Building Bazley's bound for ¹A₁, ³E and ¹E in He₃H⁵⁺ (regular tetrahedron, R = 2.5 bohr)

Two electrons move in the continuum around fixed nuclei: He(1), He(2), He(3) and H form a regular tetrahedron of edge R, where R = 2.5. In atomic units Ĥ = h₁ + h₂ + 1/r₁₂, with h = −∇²/2 − 2/r_He(1) − 2/r_He(2) − 2/r_He(3) − 1/r_H. Energies omit the nuclear repulsion, 3·2/2.5 + 3·4/2.5 = 7.2. The point group is C3v, with He(1) at (0.72, 1.25, −0.29), He(2) at (0.72, −1.25, −0.29), He(3) at (−1.44, 0, −0.29) and H at (0, 0, 1.75). In each of the sectors ¹A₁ (totally symmetric), ³E (transforming like x) and ¹E, the levels are E₀ ≤ E₁ ≤ …, with each multiplet counted once. Which configurations carry the lower bound on E₀?

Bounds are rounded outwards (lower ones down, upper ones up), and M's diagonal is rounded up with a margin. Gaps and percentages come from the printed numbers.

The states of h below −1.18 are counted by the eigenvalues above 1 of its Birman–Schwinger kernel. Expanding that in 2024 Sturmians, with a bound on the rest, shows that eigenvalue number 27 is at most 0.969, so there are only 26: 9×a₁ + 8×e + a₂. Gaussian orbitals |i⟩ approximate those, and 4×e + 2×a₁ + a₂ more, marked °, allow for correlation. Bounds on their residuals prove h ≥ Σ eᵢ|i⟩⟨i| − 1.18(1 − P), where P projects on all 37. These are the main ones used below, with their radius about the centre of charge, their mean inverse distance from each kind of centre (which shows where they sit) and their e:

orbital | √⟨r²⟩ | ⟨1/r_He(1)⟩ | ⟨1/r_H⟩ | e
1a₁ | 1.48 | 0.88 | 0.45 | −4.257
1e | 1.64 | 0.97 | 0.41 | −3.926
2a₁ | 1.78 | 0.52 | 1.05 | −2.909
3a₁ | 1.83 | 0.65 | 0.39 | −2.444
2e | 2.1 | 0.55 | 0.42 | −2.324
4a₁ | 2.4 | 0.45 | 0.56 | −2.163
4e | 3.0 | 0.43 | 0.31 | −1.792
9e° | 2.9 | 0.55 | 0.35 | −1.032

Without repulsion a configuration has its bare energy, the sum of its e. A state with an electron outside P is only known to lie above −4.257 − 1.18 = −5.437, a ceiling on every bound from these orbitals. Bazley's projection restores part of the repulsion: by Cauchy–Schwarz, 1/r₁₂ is at least the operator that is (Q r₁₂ Q)⁻¹ on a set Q of configurations and 0 elsewhere, so that replacement lowers every level. A bound is set either by an eigenvalue of the matrix inside Q or by something left outside. Q starts from the lowest configuration. Each later step adds the lowest one outside if that holds the bound down, and otherwise the one that gains most at that step. The first few give a certificate: with their bare energies D on a diagonal and a rounded matrix M ≥ Q r₁₂ Q, completing squares in D + M⁻¹ − x leaves as many negative ones as there are eigenvalues below x. That is done with the exact M⁻¹ and shown rounded, without terms under 0.0005, and rounding M and x can leave it a little below the table's row for the same configurations. The conclusions use each table's last row, and not these short certificates.

¹A₁ has 11·12/2 (a₁⊗a₁) + 12·13/2 (e⊗e) + 2·3/2 (a₂⊗a₂) = 147 configurations. From above, 128 correlated Gaussians give −7.9282, which leaves 0.5858 to recover from bare (1a₁)².

added to Q | its bare energy | bound set by | E₀ ≥ | recovered
(1a₁)² | −4.257 − 4.257 = −8.514 | Q's matrix | −7.987 | 90.0%
(1e)² | −3.926 − 3.926 = −7.852 | Q's matrix | −7.975 | 92.0%
1a₁ 3a₁ | −4.257 − 2.444 = −6.701 | Q's matrix | −7.969 | 93.0%
1a₁ 4a₁ | −4.257 − 2.163 = −6.420 | Q's matrix | −7.963 | 94.1%
(3a₁)² | −2.444 − 2.444 = −4.888 | Q's matrix | −7.962 | 94.2%
1e 2e | −3.926 − 2.324 = −6.250 | Q's matrix | −7.961 | 94.4%
(2a₁)² | −2.909 − 2.909 = −5.818 | Q's matrix | −7.960 | 94.6%
all 147 |  | Q's matrix | −7.948 | 96.6%

For the first three, with x = −7.969:

rows of M | rows of M⁻¹, to four decimals | diagonal of D + M⁻¹ − x
1.897  −0.646  0.280 | 0.6139  0.2385  −0.0378 | 0.0689
−0.646  1.600  −0.397 | 0.2385  0.7493  0.1129 | 0.8663
0.280  −0.397  2.043 | −0.0378  0.1129  0.5166 | 1.7846

The quadratic form is about 1.785(v₃ − 0.021v₁ + 0.063v₂)² + 0.859(v₂ + 0.280v₁)² + 0.0006v₁². Outside Q nothing is below 1a₁ 2a₁ at −7.166, so E₀ ≥ −7.969.

³E has 11·12 (a₁⊗e) + 12·11/2 (e⊗e) + 12·2 (e⊗a₂) = 222 configurations. From above, 128 correlated Gaussians give −7.7361, which leaves 0.4469 to recover from bare 1a₁ 1e.

added to Q | its bare energy | bound set by | E₀ ≥ | recovered
1a₁ 1e | −4.257 − 3.926 = −8.183 | Q's matrix | −7.776 | 91.1%
1e 3a₁ | −3.926 − 2.444 = −6.370 | Q's matrix | −7.768 | 92.9%
1e 2e | −3.926 − 2.324 = −6.250 | Q's matrix | −7.764 | 93.8%
1e 4a₁ | −3.926 − 2.163 = −6.089 | Q's matrix | −7.762 | 94.2%
1a₁ 4e | −4.257 − 1.792 = −6.049 | Q's matrix | −7.760 | 94.7%
1a₁ 9e° | −4.257 − 1.032 = −5.289 | Q's matrix | −7.758 | 95.1%
1e 2a₁ | −3.926 − 2.909 = −6.835 | Q's matrix | −7.757 | 95.3%
all 222 |  | Q's matrix | −7.751 | 96.7%

For the first three, with x = −7.766:

rows of M | rows of M⁻¹, to four decimals | diagonal of D + M⁻¹ − x
2.46  −0.37  −0.26 | 0.4212  0.0671  0.0440 | 0.0042
−0.37  2.31  0.02 | 0.0671  0.4436  0.0035 | 1.8396
−0.26  0.02  2.46 | 0.0440  0.0035  0.4111 | 1.9271

The quadratic form is about 1.927(v₃ + 0.023v₁ + 0.002v₂)² + 1.840(v₂ + 0.036v₁)² + 0.0008v₁². Outside Q nothing is below 1e 2a₁ at −6.835, so E₀ ≥ −7.766, against the table's −7.764.

¹E has 11·12 (a₁⊗e) + 12·13/2 (e⊗e) + 12·2 (e⊗a₂) = 234 configurations. From above, 128 correlated Gaussians give −7.5660, which leaves 0.6170 to recover from bare 1a₁ 1e.

added to Q | its bare energy | bound set by | E₀ ≥ | recovered
1a₁ 1e | −4.257 − 3.926 = −8.183 | (1e)² | −7.852 | 53.6%
(1e)² | −3.926 − 3.926 = −7.852 | Q's matrix | −7.611 | 92.7%
1a₁ 4e | −4.257 − 1.792 = −6.049 | Q's matrix | −7.607 | 93.4%
1a₁ 9e° | −4.257 − 1.032 = −5.289 | Q's matrix | −7.603 | 94.0%
1e 4a₁ | −3.926 − 2.163 = −6.089 | Q's matrix | −7.601 | 94.3%
1a₁ 2e | −4.257 − 2.324 = −6.581 | Q's matrix | −7.599 | 94.7%
1e 2e | −3.926 − 2.324 = −6.250 | Q's matrix | −7.597 | 95.0%
all 234 |  | Q's matrix | −7.585 | 96.9%

For the first three, with x = −7.607:

rows of M | rows of M⁻¹, to four decimals | diagonal of D + M⁻¹ − x
1.538  −0.656  −0.251 | 0.7613  0.2389  0.0567 | 0.1853
−0.656  2.076  0.061 | 0.2389  0.5569  0.0083 | 0.3119
−0.251  0.061  3.116 | 0.0567  0.0083  0.3253 | 1.8833

The quadratic form is about 1.883(v₃ + 0.030v₁ + 0.004v₂)² + 0.312(v₂ + 0.765v₁)² + 0.0010v₁². Outside Q nothing is below 1e 2a₁ at −6.835, so E₀ ≥ −7.607. Ignoring everything outside Q, 1a₁ 1e alone, with its own ⟨r₁₂⟩, would give the false −8.183 + 1/1.537 ≈ −7.532. Using only M's diagonal would give −7.533, which is 0.0330 above the upper bound.

Taking out of the full Q every configuration with an orbital of one symmetry lowers the bounds by:

orbitals | ¹A₁ | ³E | ¹E
a₁ | 0.566 (to bare (1a₁)²) | 0.432 (to bare 1a₁ 1e) | 0.598 (to bare 1a₁ 1e)
e | 0.016 | 0.432 (to bare 1a₁ 1e) | 0.598 (to bare 1a₁ 1e)
a₂ | under 0.001 | 0.001 | 0.001

The full bounds took 46 s. In the vector that attains each (uncertified), the slack comes from the projected repulsion and from replacing h by e. Those two parts reach from the unrounded bound up to that vector's own true energy, and so need not add up to the gap to the Gaussians' upper bound. That gap is also given relative to the ionization energy (the ion's ground energy, from a separate trial function, less this level's upper bound: −4.252 + 7.928 = 3.676 for ¹A₁, −4.252 + 7.736 = 3.484 for ³E, −4.252 + 7.566 = 3.314 for ¹E).

sector | leading weights | true − projected repulsion | ⟨h₁ + h₂⟩ − bare | gap
¹A₁ | (1a₁)² 0.909, (1e)² 0.086, 1a₁ 3a₁ 0.0020 | 0.5113 − 0.5002 = 0.0111 | 0.0109 | 0.0198 (0.54%)
³E | 1a₁ 1e 0.996, 1e 3a₁ 0.0016, 1e 2e 0.00064 | 0.4284 − 0.4253 = 0.0031 | 0.0121 | 0.0149 (0.43%)
¹E | 1a₁ 1e 0.602, (1e)² 0.394, 1a₁ 4e 0.00088 | 0.4676 − 0.4597 = 0.0079 | 0.0128 | 0.0190 (0.57%)